Quantum Max Cut on a graph with 6 vertices and 8 edges, with weights

On 6 qubits, hᵢⱼ = (1 − SWAPᵢⱼ)/2 projects on a singlet. Bound the top eigenvalue λ of Σ w hᵢⱼ over the 8 edges:
w = 2 on 1–2, 3–5
w = 1 on 2–3, 2–5, 3–4, 3–6, 4–5, 5–6

Bounds are rounded outwards (lower ones down, upper ones up). Percentages come from the printed bounds, and the share of λ that the matching achieves is rounded down.

Any state's score bounds λ from below. A maximum cut, {1,3,5} | {2,4,6}, misses 3–5, and scores 8/2 as a product state. Singlets on the matching 1–2, 3–5 leave 1/4 on the other edges, and score 4 + 6/4 = 5.5.

From above, a star of d edges has Σh ≤ (d+1)/2, so the positive parts of 2⟨h⟩ − 1 form a fractional matching. Its dual, yᵢ + yⱼ ≥ w with y = 2 on {1} and 1 on {3,5} (0 elsewhere), gives λ ≤ (10 + 4)/2 = 7.

Squares of Hermitian operators are nonnegative, and expand by h² = h and {hᵢⱼ, hᵢₖ} = (hᵢⱼ + hᵢₖ − hⱼₖ)/2. Images are under the 4 symmetries generated by (4 6) and (3 5).
  (10 − 8h₁₂ − 3(h₂₃ + h₂₅))² = 100 − 72h₁₂ − 34.5(h₂₃ + h₂₅) − 12(h₁₃ + h₁₅) − 4.5h₃₅, weight 8
  (5 − h₂₃ − 3(h₃₄ + h₃₅ + h₃₆))² = 25 − 4.5(h₂₃ + h₄₅ + h₄₆ + h₅₆) − 10.5(h₃₄ + h₃₅ + h₃₆) − 1.5(h₂₄ + h₂₅ + h₂₆), weight 2, 2 images
  (3 − 2(h₃₄ + h₃₅ + h₄₅))² = 9 − 6(h₃₄ + h₃₅ + h₄₅), weight 43, 2 images
The weighted sum is ≥ 0, with constant 8×100 + 2×2×25 + 2×43×9 = 1674. Dropping non-edges, each coefficient of −h should reach 288w:
  1–2: 8×72 = 576
  2–3, 2–5: 8×34.5 + 2×4.5 + 2×1.5 = 288
  3–4, 3–6, 4–5, 5–6: 2×10.5 + 2×4.5 + 43×6 = 288
  3–5: 8×4.5 + 2×2×10.5 + 2×43×6 = 594
So λ ≤ 1674/288 = 5.8125.

Diagonalization certifies 5.68614 ≤ λ ≤ 5.68615. Measured from the lower end, the stars are 23% off and these squares 2.2%. At level k of a hierarchy, a semidefinite program finds the best sum of squares of degree-k polynomials in Paulis or swaps:
  Pauli level 1 (8 moments): λ ≤ 7.1876, 26% off
  swap level 1 (25 moments): λ ≤ 5.6960, 0.17% off
  Pauli level 2 (25 moments): λ ≤ 5.68615, <0.001% off
  swap level 2 (31 moments, 0.1 s): λ ≤ 5.68615, <0.001% off

Uncertified ⟨h⟩ at swap level 1 (in brackets, the top eigenstate), for one edge of each symmetry class: 0.93 (0.94) on 1–2, 0.43 (0.44) on 2–3, 0.68 (0.73) on 3–4, 0.13 (0.00) on 3–5. The relaxation puts 4.019 on the 10 pairs within {1…5}, where a total spin ≥ 1/2 allows (5 − 1)(5 + 3)/8 = 4. That constraint with its symmetry images gives 5.68664, closing 95% of the gap.

Total spin 3 scores 0. For each lower total spin S, the top eigenvalue, and its bound from swap level 1 with ⟨hS²⟩ = S(S+1)⟨h⟩ imposed:
  S = 2, irrep [5,1], dimension 6 − 1 = 5: 3.5; bound 3.501
  S = 1, irrep [4,2], dimension 15 − 6 = 9: 5.5; bound 5.501
  S = 0, irrep [3,3], dimension 20 − 15 = 5: x/2 ≈ 5.686, where x² − 17x + 64 = 0; bound 5.687
Only S = 0 has a bound reaching λ.

By the printed squares alone, the matching achieves 5.5/5.8125 ≥ 94.6% of λ.